³⁶Cl in the d3/2–f7/2 shell model with a Gaussian force

³⁶Cl is modelled as one proton and three neutrons outside an inert ³²S core, in the finite basis of the orbits 0d3/2 and 0f7/2 at ε = 0 and 2.9 MeV. They interact only through the force v exp(−r₁₂²/(0.6 b)²), for oscillator orbitals of length b, with v = −72, −48, 0 and 0 MeV in triplet-even, singlet-even, triplet-odd and singlet-odd states. Bound the ground-state energy E, the lowest of 276 levels.

Bounds are rounded outwards (lower ones down, upper ones up). Gaps come from the printed numbers.

Diagonal elements of the interaction V, in MeV:
d3/2–d3/2, J = 0…3: −1.09, −1.09, −0.25, −1.37
d3/2–f7/2, J = 2…5: −2.19, −0.88, −0.58, −1.30 (T = 0) and −0.01, −0.18, −0.005, −0.72 (T = 1)
f7/2–f7/2, J = 0…7: −1.41, −1.14, −0.40, −0.63, −0.21, −0.63, −0.13, −1.36
Between J = 0 pairs in d3/2, f7/2, V ≈ [−1.09, −1.11; −1.11, −1.41].

Average over all determinants of protons (d3/2)¹, neutrons (d3/2)³. Pair counts times means of the unrounded V, isospin 0 then 1, are 1.875·(−1.285) + 4.125·(−0.394) for d3/2–d3/2. With Σε = 0, this centroid gives E ≤ −4.03.

H is the sum over 6 pairs of V + (ε₁ + ε₂)/3, whose lowest eigenvalues, with their (J, T), are at least −1.662 (0⁺, 1), −1.430 (1⁺, 0), −1.413 (3⁺, 0) and −1.225 (2⁻, 0). So E ≥ 6·(−1.662) ≥ −9.98. By Yang's bound one pair state holds at most 4·22/(2·24) = 11/6 pairs, so filling the multiplets gives E ≥ (11/2)·(−1.662) + (1/2)·(−1.430) ≥ −9.86.

Minimizing ⟨H⟩ over two-body density matrices that obey necessary conditions gives a lower bound. Coupled to good angular momentum, the matrix has 24 entries, with ⟨T²⟩ ≥ 2. D, Q and G require ⟨O†O⟩ ≥ 0 for O = aa, a†a† and a†a, and T1 and T2 require ⟨O†O + OO†⟩ ≥ 0 for a†a†a† and a†a†a, in blocks labelled by the rank, parity and isospin of O. Where a row's optimum clearly violates a block not yet imposed, one is named. The last row gives up isospin averaging, to fix exactly Z = 1 valence proton.
conditions | blocks, largest size | E ≥ | gap | violated eigenvalue | time
D | 16, 2 | −9.97 | 218% | G(1⁺, 0): −0.79 | 10 ms
DQ | 32, 2 | −9.97 | 218% | G(1⁺, 0): −0.79 | 30 ms
DG | 40, 2 | −6.13 | 57% | T2(1/2⁻, 1/2): −0.0096 | 30 ms
DQG | 56, 2 | −6.13 | 57% | T2(1/2⁻, 1/2): −0.0096 | 40 ms
+T1 | 89, 7 | −6.13 | 57% | T2(1/2⁻, 1/2): −0.0096 | 90 ms
+T2 | 128, 20 | −5.97 | 50% | – | 0.3 s
+sharp Z | 142, 40 | −5.04 | 11% | – | 1 s
From above, Hartree–Fock (0.1 s) gives −4.25 and diagonalization in the better parity sector (138 states, 30 ms) gives −4.77. So −5.04 ≤ E ≤ −4.77 MeV, with the lower bound from the +sharp Z row, whose own certificate isn't printed. Gaps to that upper bound are shares of 2.38 MeV, the depth of V's lowest eigenvalue.

In the trial state, the DQG certificate's squares make up its gap of 1.36 MeV (G 88%, D 12%). Of its 24 G blocks, these matter most. Listed, from unrounded values, are the lowest eigenvalue at the DQ optimum, the MeV lost if the block is dropped, its squares' value in the trial state, and the main transitions in its leading square.
block | eigenvalue | loss | value | transitions
(3⁺, 0) | −0.79 | 0.71 | 0.73 | 68% f7/2→f7/2, 32% d3/2→d3/2
(1⁺, 0) | −0.79 | 0.58 | 0.26 | 97% f7/2→f7/2
(5⁻, 0) | −0.24 | 0.094 | 0.10 | 94% f7/2→d3/2, 6% d3/2→f7/2
(2⁻, 0) | −0.24 | 0.086 | 0.05 | 98% f7/2→d3/2
(3⁻, 0) | −0.24 | 0.0071 | 0.04 | 96% f7/2→d3/2

The orbits' occupations (uncertified), and the number of pairs in the fullest J = 0 isotriplet, with I the total spin:
optimum | d3/2 | f7/2 | pairs | ⟨I²⟩
DQ | 3.18 | 0.82 | 6.00 | −49.8
DQG | 3.69 | 0.31 | 1.96 | 0.0
+T1 | 3.69 | 0.31 | 1.96 | 0.0
+T2 | 3.76 | 0.24 | 1.90 | 0.3
Hartree–Fock | 4.00 | 0 | 0.75 | 9.0
diagonalization | 3.89 | 0.11 | 0.98 | 6.0

The lowest level of each of these spins, with the same H, has these two lower bounds and upper bound:
I | DQG | +T2, proton number fixed exactly | E ≤
0 | −6.13 | −4.53 | −2.66
1 | −6.07 | −5.02 | −4.12
2 | −5.92 | −4.96 | −4.77
3 | −5.64 | −4.70 | −4.31
4 | −5.20 | −4.27 | −2.29
5 | −4.60 | −3.64 | −2.33
6 | −3.87 | −2.79 | −1.33
These figures can't order I = 1 against I = 2. Above the I = 2 level, I = 3 lies at 0.07 to 0.65, I = 0 lies at 0.24 to 2.30 and I = 5 lies at 1.13 to 2.63 MeV, and I = 4 and 6 lie above it too.